Moment hierarchy for the spin-1/2 Heisenberg model on the square-hexagon-dodecagon lattice with the diameters of its hexagons, J = (1, 1, 1, 1)

Spins 1/2 sit on the infinite square-hexagon-dodecagon lattice with the diameters of its hexagons. Its 2D cell has twelve sites (A1 to A12), and A8(0,1) is A8 shifted by (0,1) cells. Each cell's 24 bonds form four symmetry classes:
class 1, J₁ = 1: A1–A12, A2–A7, A3–A11, A4–A5, A6–A10, A8–A9 (making dimers)
class 2, J₂ = 1: A1–A8(0,1), A2–A4, A3–A6(1,0), A5–A7, A9–A12(0,−1), A10–A11(−1,0) (making dimers)
class 3, J₃ = 1: A1–A2, A3–A7, A4–A10, A5–A9, A6–A8, A11–A12 (making dimers)
class 4, J₄ = 1: A1–A3, A2–A11, A4–A8, A5–A6, A7–A12, A9–A10 (diameters, making dimers)
H = Σ J Sᵢ·Sⱼ counts each bond once, with ħ = 1. Bound the ground-state energy per site, e.

Bounds and proved ranges are rounded outwards (lower ends down, upper ends up), and a tiny safety margin can shift even round values. Gaps and percentages come from the printed numbers.

Let c₁, c₂, c₃, c₄ be the means of ⟨S·S⟩ over each class. Then e = 0.5 c₁ + 0.5 c₂ + 0.5 c₃ + 0.5 c₄. Squares give a first bound. Their four-spin terms cancel by S×S = iS, and an unbonded pair is given its extreme S·S.
Let S be A1's spin, and L₁ the spin of A12, L₂ the spin of A8(0,1), L₃ the spin of A2 and L₄ the spin of A3. For U = −3S − 0.5 L₁ − 0.5 L₂ − 0.5 L₃ − 0.5 L₄ + iS×(L₁ + L₂ + L₃ + L₄) and V = 1.5 + S·(L₁ + L₂ + L₃ + L₄),
  0 ≤ U†·U + V² = 9 + 10S·L₁ + 10S·L₂ + 10S·L₃ + 10S·L₄ + L₁² + 2L₁·L₂ + 2L₁·L₃ + 2L₁·L₄ + L₂² + 2L₂·L₃ + 2L₂·L₄ + L₃² + 2L₃·L₄ + L₄².
On average S·L₁ = c₁, S·L₂ = c₂, S·L₃ = c₃, S·L₄ = c₄, L₁² = 0.75, L₁·L₂ ≤ 0.25, L₁·L₃ ≤ 0.25, L₁·L₄ ≤ 0.25, L₂² = 0.75, L₂·L₃ ≤ 0.25, L₂·L₄ ≤ 0.25, L₃² = 0.75, L₃·L₄ ≤ 0.25 and L₄² = 0.75, so 10c₁ + 10c₂ + 10c₃ + 10c₄ ≥ −15.
Multiplying by 0.05 gives e ≥ −0.7500.

Any state bounds e from above. These repeat a unit along the given cell vectors, perhaps with commuting or disjoint gates on top, so that interval arithmetic can evaluate them on the infinite lattice.
optimized unit | repeated by | e ≤
twelve unentangled spins | (1,0) (0,1) | −0.5 + 10⁻⁶
twelve spins with 24 commuting gates exp(−iθSᶻSᶻ), one a bond, in local axes | (1,0) (0,1) | −0.6394
one 12-site cluster | (1,0) (0,1) | −0.6531
one 12-site cluster joined by two 4-site gates | (1,0) (0,1) | −0.6745

The matrix ⟨P†Q⟩ over any list of operators is positive semidefinite in every state. A ground state averaged over symmetries keeps its energy, so entries can be equated under translations and 12 point operations, and many vanish or coincide by spin symmetries and time reversal. Optimizing over the remaining entries, or moments, is a semidefinite program, whose dual certificate is verified in interval arithmetic. The list is centred on A1, with 1 included, and reach is the sum of an operator's sites' distances from the centre, in bonds. For example, with A1, A12, A8(0,1) as sites 0 to 2, the matrix's real part, summed over components, includes
P \ Q | S₀ | S₁ | S₂ | iS₀×S₁ | iS₀×S₂
S₀ | 3/4 | c₁ | c₂ | −c₁ | −c₂
S₁ | c₁ | 3/4 | ⟨S₁·S₂⟩ | c₁ | 0
S₂ | c₂ | ⟨S₁·S₂⟩ | 3/4 | 0 | c₂
iS₀×S₁ | −c₁ | c₁ | 0 | 3/8 − (1/2)c₁ | (1/2)⟨S₁·S₂⟩
iS₀×S₂ | −c₂ | 0 | c₂ | (1/2)⟨S₁·S₂⟩ | 3/8 − (1/2)c₂

rung | operators added (how many) | moments | e ≥ | relative gap to −0.6745 | uncertified c₁, c₂, c₃, c₄ | seconds
1 | Sᵢ to reach 1 (5) | 8 | −1.5001 | 122% | −0.75, −0.75, −0.75, −0.75 | <0.1
2 | Sᵢ to reach 4 (36) | 86 | −1.5001 | 122% | −0.75, −0.75, −0.75, −0.75 | <0.1
3 | Sᵢ·Sⱼ on bonds to reach 3 (16) | 128 | −1.0001 | 48% | −0.50, −0.50, −0.50, −0.50 | <0.1
4 | Sᵢ×Sⱼ on bonds to reach 5 (32) | 344 | −0.7158 | 6.1% | −0.37, −0.34, −0.36, −0.36 | 0.1
5 | rank-2 SᵢSⱼ on bonds to reach 3 (16) | 344 | −0.7158 | 6.1% | −0.37, −0.34, −0.36, −0.36 | 0.1
6 | products of spins two steps apart to reach 2 (39) | 706 | −0.7094 | 5.2% | −0.37, −0.33, −0.36, −0.36 | 0.3
7 | three-spin products to reach 3 (72) | 1258 | −0.7046 | 4.5% | −0.37, −0.32, −0.36, −0.36 | 1
8 | Sᵢ to reach 5 (56); Sᵢ·Sⱼ on bonds to reach 5 (32); Sᵢ×Sⱼ on bonds to reach 9 (88); rank-2 SᵢSⱼ on bonds to reach 5 (32); products of spins two steps apart to reach 4 (117); three-spin products to reach 4 (100) | 4414 | −0.6986 | 3.6% | −0.38, −0.31, −0.36, −0.36 | 23
Rank 2 is the symmetric traceless part of the tensor product, and pairs two steps apart get all three products. Three-spin products live on connected triples, as Sᵢ(Sⱼ·Sₖ) and Sᵢ·(Sⱼ×Sₖ). The levels of a three-arm star require c₁ + c₃ + c₄ ≥ −1.25, but rungs 1, 2 and 3 have −2.25, −2.25 and −1.50. Rung 4 has −1.09.

Starting from rung 7's −0.7046, each group of operators is either dropped or extended by one shell, and the extensions' gains were used to choose rung 8:
operators | e ≥ if dropped | next reach (how many) | moments | e ≥ if extended
Sᵢ | −0.7110 | 5 (56) | 1767 | −0.7034
Sᵢ·Sⱼ on bonds | −0.7046 | 5 (32) | 1406 | −0.7045
Sᵢ×Sⱼ on bonds | −0.7134 | 7 (56) | 1720 | −0.7014
rank-2 SᵢSⱼ on bonds | −0.7046 | 5 (32) | 1406 | −0.7046
products of spins two steps apart | −0.7059 | 4 (117) | 1967 | −0.7027
three-spin products | −0.7094 | 4 (100) | 1746 | −0.7040
Dropping Sᵢ×Sⱼ on bonds costs most, 0.0088 or 29% of that rung's gap. Of the extensions that were run, that of Sᵢ×Sⱼ on bonds gains most, 0.0032 or 11% of that rung's gap. Adding Sᵢ·Sⱼ on bonds gained 0.5 at first, but none of that is lost by dropping them now.

Rung 8 raises the −0.7500 worked out above to −0.6986, with a separate certificate that isn't printed. So −0.6986 ≤ e ≤ −0.6745, which is 0.1745 to 0.1986 below the unentangled state's −0.5. Quantum Monte Carlo on 768 sites at temperature 1/40 gives an uncertified −0.6834 ± 0.0001, 63% of the way from the lower bound to the upper. Minimizing and maximizing a mean under rung 7 and e ≤ −0.6745 bounds it too.
symmetry-averaged mean | rung 8, uncertified | best trial state | proved range
c₁ | −0.377 | −0.377 | −0.525 to −0.218
c₂ | −0.307 | −0.271 | −0.481 to −0.129
c₃ | −0.357 | −0.351 | not run
c₄ | −0.357 | −0.351 | −0.509 to −0.204
S·S on A1–A9(0,1) (2 steps) | 0.200 | not run | 0.085 to 0.247
S·S on A1–A7 (2 steps) | 0.233 | not run | ≥ 0.173
S·S on A1–A5 (3 steps) | −0.170 | not run | −0.297 to −0.024
S·S on A1–A10(1,0) (3 steps) | −0.170 | not run | not run
S·S on A1–A9 (4 steps) | 0.149 | not run | not run

At other values of the spin S, rung 7 and a state with commuting gates, its repeating unit and angles chosen afresh for each row, give these bounds, beside the rung's uncertified means, all divided by S²:
S | e/S² ≥ | e/S² ≤ | relative gap | c₁ | c₂ | c₃ | c₄ | S·S on A1–A9(0,1)
1 | −2.3875 | −2.2649 | 5.4% | −1.22 | −1.15 | −1.20 | −1.20 | 0.90
3/2 | −2.2516 | −2.1734 | 3.6% | −1.14 | −1.10 | −1.13 | −1.13 | 0.93
2 | −2.1860 | −2.1288 | 2.7% | −1.11 | −1.07 | −1.10 | −1.10 | 0.95
5/2 | −2.1475 | −2.1024 | 2.1% | −1.08 | −1.06 | −1.08 | −1.08 | 0.96
3 | −2.1222 | −2.0850 | 1.8% | −1.07 | −1.05 | −1.06 | −1.06 | 0.97